Five electrons on a sphere around a monopole

Five electrons move on a continuous sphere of radius R = 0.3 bohr, pierced evenly by three flux quanta (all Landau levels, no Zeeman term). In units of R and ħ²/mR², and with kinetic momenta π, H = Σ½πᵢ² + ΣV over ten pairs, with V = 0.3/r along the chord r. E is the lowest level with S = 1/2, L = 1/2.

Bounds are rounded outwards (lower ones down, upper ones up). Gaps come from the printed numbers.

Shells l = 3/2, 5/2, 7/2, 9/2, … have energies 0.75, 3.25, 6.75, 11.25, … This symmetry first occurs in the configuration (3/2)⁵, and has 1, 4, 9, 2, 12, 16, 7, … multiplets at kinetic energies 3.75, 6.25, 8.75, 9.75, 11.25, 12.25, 13.75, … So r ≤ 2 gives E ≥ 3.75 + 10 × 0.15 = 5.25.

In Legendre polynomials 1/r = ΣPₖ and r = 4/3 − (4/5)P₁ − (4/21)P₂ − (4/45)P₃ − … By exchange symmetry and angular momentum J, that state and the first of some other symmetries have these numbers of pairs.
pair | J | ⟨1/r⟩ = ⟨P₀⟩ + ⟨P₁⟩ + … | ⟨r⟩ | S = 1/2, L = 1/2 | S = 3/2, L = 3/2 | S = 1/2, L = 3/2 | S = 1/2, L = 5/2
(3/2)², antisymmetric | 0 | 1 − 3/5 + 1/5 − 1/35 = 4/7 | 16/9 | 3/4 | 5/4 | 2 | 3/4
(3/2)², antisymmetric | 2 | 1 − 3/25 − 3/25 − 1/175 = 132/175 | 2288/1575 | 21/4 | 25/4 | 4 | 21/4
(3/2)², symmetric | 1 | 1 − 11/25 + 1/25 + 3/175 = 108/175 | 176/105 | 9/4 | 3/4 | 6/5 | 29/20
(3/2)², symmetric | 3 | 1 + 9/25 + 1/25 + 1/1225 = 1716/1225 | 2288/2205 | 7/4 | 7/4 | 14/5 | 51/20
For S = 1/2, L = 1/2, first order is 3.75 + 0.3 × (0.4286 + 3.9600 + 1.3886 + 2.4514), so E ≤ 6.219. Bazley's V ≥ Π(ΠV⁻¹Π)⁻¹Π, with Π projecting on this configuration, puts 1/⟨r⟩ for ⟨1/r⟩, giving 3.75 + 0.3 × (0.4219 + 3.6140 + 1.3423 + 1.6865) ≈ 5.869. The untouched levels start at 6.25, so E ≥ 5.869.

Projecting V + c on all products under a kinetic cut leaves the others above cut − 10c. For example 1/(V + 1.1) ≈ 0.733 − 0.115P₁ − 0.0833P₂ − 0.0638P₃ − … Against Rayleigh–Ritz there, relative to the Coulomb shift 2.44:
cut | multiplets | c | lower | upper | gap | time
8.75 | 5 | 0.2 | 6.030 | 6.201 | 7.0% | 70 ms
11.25 | 16 | 0.5 | 6.097 | 6.191 | 3.9% | 0.22 s
14.75 | 52 | 0.8 | 6.120 | 6.187 | 2.7% | 0.76 s
17.25 | 107 | 1.1 | 6.133 | 6.185 | 2.1% | 2.8 s
At the last cut c = 0 would give 6.099. Altogether 6.133 ≤ E ≤ 6.185. In the trial state's main configurations, the projected (and trial) state has weight 0.995 (0.991) in (3/2)⁵, 0.004 (0.006) in (3/2)⁴(5/2) and 0.001 (0.002) in (3/2)³(5/2)², and its pairs average P₁ ≈ −0.149 (−0.150), P₂ ≈ −0.042 (−0.044) and P₃ ≈ −0.003 (−0.004).

The same method encloses those other symmetries' lowest levels.
symmetry | first in | first order | lowest level | against E
S = 3/2, L = 3/2 | (3/2)⁵ | 3.75 + 0.3 × (0.7143 + 4.7143 + 0.4629 + 2.4514) ≈ 6.253 | [6.163, 6.223] | order undecided
S = 1/2, L = 3/2 | (3/2)⁵ | 3.75 + 0.3 × (1.1429 + 3.0171 + 0.7406 + 3.9223) ≈ 6.397 | [6.25, 6.36] | 0.065 to 0.227 above
S = 1/2, L = 5/2 | (3/2)⁵ | 3.75 + 0.3 × (0.4286 + 3.9600 + 0.8949 + 3.5721) ≈ 6.407 | [6.265, 6.364] | 0.080 to 0.231 above